Low levels of a potential that changes its power, bounded by tangent power laws

In the continuum in three dimensions, H = −∇² + V(r) (ħ = 1, mass ½), with V(r) = 0.5r√(1 + r²). A level (n,ℓ) has n radial nodes and angular momentum ℓ. Bound (0,0), (0,1), (0,2), (0,3), (2,0), (0,4), (2,1), (1,3) and (3,0), with errors relative to each level's kinetic energy.

Bounds are rounded outwards (lower ones down, upper ones up). Errors and gaps come from the printed numbers.

Here V′ = 0.5(1 + 2r²)/√(1 + r²) is positive, and V″ = 0.5r(3 + 2r²)/(1 + r²)^(3/2). If V is a convex function of h(r), each tangent c + a h lies below V and bounds every level from below, by min–max. Concavity gives upper bounds. Any contact radius t is valid. The tables round the best t, and give the tangent's a and c, the level in the potential a h, and the bound that results. Errors are measured from the middle of the node count's intervals, in the last table.

For h = −1/r, rV″ + 2V′ = 0.5(2 + 9r² + 6r⁴)/(1 + r²)^(3/2) is positive, so V is convex in h. Then a = 0.5t²(1 + 2t²)/√(1 + t²) and c = 0.5t(2 + 3t²)/√(1 + t²). The Coulomb levels give E ≥ c − 0.25a²/N², with N = n + ℓ + 1. This is best where t³V′ = 0.5t³(1 + 2t²)/√(1 + t²) equals 2N².
level | N | t | a | c | level of a h | lower | error
(0,0) | 1 | 1.18 | 1.704 | 2.356 | −0.726 | 1.63 | 66%
(0,1) | 2 | 1.68 | 4.796 | 4.497 | −1.438 | 3.05 | 40%
(0,2) | 3 | 2.1 | 9.309 | 6.875 | −2.407 | 4.46 | 29%
(0,3) | 4 | 2.4 | 13.868 | 8.898 | −3.005 | 5.89 | 22%
(2,0) | 3 | 2.1 | 9.309 | 6.875 | −2.407 | 4.46 | 91%
(0,4) | 5 | 2.7 | 19.724 | 11.192 | −3.890 | 7.30 | 18%
(2,1) | 4 | 2.4 | 13.868 | 8.898 | −3.005 | 5.89 | 77%
(1,3) | 5 | 2.7 | 19.724 | 11.192 | −3.890 | 7.30 | 46%
(3,0) | 4 | 2.4 | 13.868 | 8.898 | −3.005 | 5.89 | 93%

For h = r², rV″ − V′ = −0.5/(1 + r²)^(3/2) is negative, so V is concave in h. Then a = 0.25(1 + 2t²)/(t√(1 + t²)) and c = 0.25t/√(1 + t²). The oscillator gives E ≤ c + M√a, with M = 4n + 2ℓ + 3. This is best where t³V′ = 0.5t³(1 + 2t²)/√(1 + t²) equals 0.5M².
level | M | t | a | c | level of a h | upper | error
(0,0) | 3 | 1.45 | 0.50949 | 0.2058 | 2.1414 | 2.348 | 1.4%
(0,1) | 5 | 1.88 | 0.503885 | 0.22072 | 3.54924 | 3.7700 | 0.34%
(0,2) | 7 | 2.2 | 0.5022063 | 0.22759 | 4.96066 | 5.1883 | 0.14%
(0,3) | 9 | 2.5 | 0.501377 | 0.23212 | 6.37272 | 6.6049 | 0.067%
(2,0) | 11 | 2.8 | 0.50090 | 0.2354 | 7.7852 | 8.021 | 0.44%
(0,4) | 11 | 2.8 | 0.500901 | 0.23544 | 7.78518 | 8.0207 | 0.038%
(2,1) | 13 | 3 | 0.500694 | 0.2372 | 9.1988 | 9.436 | 0.24%
(1,3) | 13 | 3 | 0.500694 | 0.23717 | 9.19877 | 9.4360 | 0.095%
(3,0) | 15 | 3.3 | 0.500482 | 0.2393 | 10.6117 | 10.851 | 0.30%

For h = r, V″ = 0.5r(3 + 2r²)/(1 + r²)^(3/2) is positive, so V is convex in h. Then a = 0.5(1 + 2t²)/√(1 + t²) and c = −0.5t³/√(1 + t²). By scaling, E ≥ c + ε a^(2/3), where ε is a node-count bound for −∇² + r.
level | ε | t | a | c | level of a h | lower | error
(0,0) | 2.3381 | 1.39 | 1.420 | −0.784 | 2.954 | 2.17 | 15%
(0,1) | 3.3612 | 1.83 | 1.8456 | −1.469 | 5.057 | 3.58 | 10%
(0,2) | 4.2481 | 2.2 | 2.2097 | −2.203 | 7.207 | 5.00 | 7.5%
(0,3) | 5.0509 | 2.5 | 2.5069 | −2.9015 | 9.3209 | 6.41 | 6.0%
(2,0) | 5.5205 | 2.7 | 2.7056 | −3.418 | 10.719 | 7.30 | 18%
(0,4) | 5.7944 | 2.8 | 2.8050 | −3.692 | 11.525 | 7.83 | 4.9%
(2,1) | 6.2076 | 2.9 | 2.9046 | −3.975 | 12.637 | 8.66 | 17%
(1,3) | 6.3321 | 2.9 | 2.904577 | −3.975 | 12.890 | 8.91 | 11%
(3,0) | 6.7867 | 3.1 | 3.1038 | −4.573 | 14.441 | 9.86 | 18%

A validated node count gives the true levels. They are shown with the gap between the best bounds above, the uncertified kinetic energy and mean radius, and the local power 1 + rV″/V′ there:
level | E between | envelope gap | ⟨T⟩ | ⟨r⟩ | power
(0,0) | 2.3333 and 2.3334 | 17% | 1.07 | 1.33 | 1.92
(0,1) | 3.76387 and 3.76388 | 11% | 1.78 | 1.78 | 1.97
(0,2) | 5.18491 and 5.18492 | 7.6% | 2.48 | 2.14 | 1.98
(0,3) | 6.60276 and 6.60277 | 6.1% | 3.19 | 2.45 | 1.99
(2,0) | 8.0039 and 8.0040 | 18% | 3.90 | 2.51 | 1.99
(0,4) | 8.01920 and 8.01921 | 4.9% | 3.89 | 2.72 | 1.99
(2,1) | 9.42498 and 9.42499 | 17% | 4.60 | 2.76 | 1.99
(1,3) | 9.43163 and 9.43164 | 11% | 4.60 | 2.86 | 1.99
(3,0) | 10.8352 and 10.8353 | 19% | 5.31 | 2.93 | 1.99

Of the eight steps between these levels in order of energy, the envelopes prove (0,0) < (0,1), (0,1) < (0,2), (0,2) < (0,3), (0,3) < (2,0), (0,4) < (2,1) and (1,3) < (3,0). Convexity in −1/r itself (Baumgartner–Grosse–Martin) puts (1,3) above (0,4) and (3,0) above (2,1), in fact by 1.4 and 1.4. Concavity in r² puts (2,1) below (1,3), in fact by 0.0067.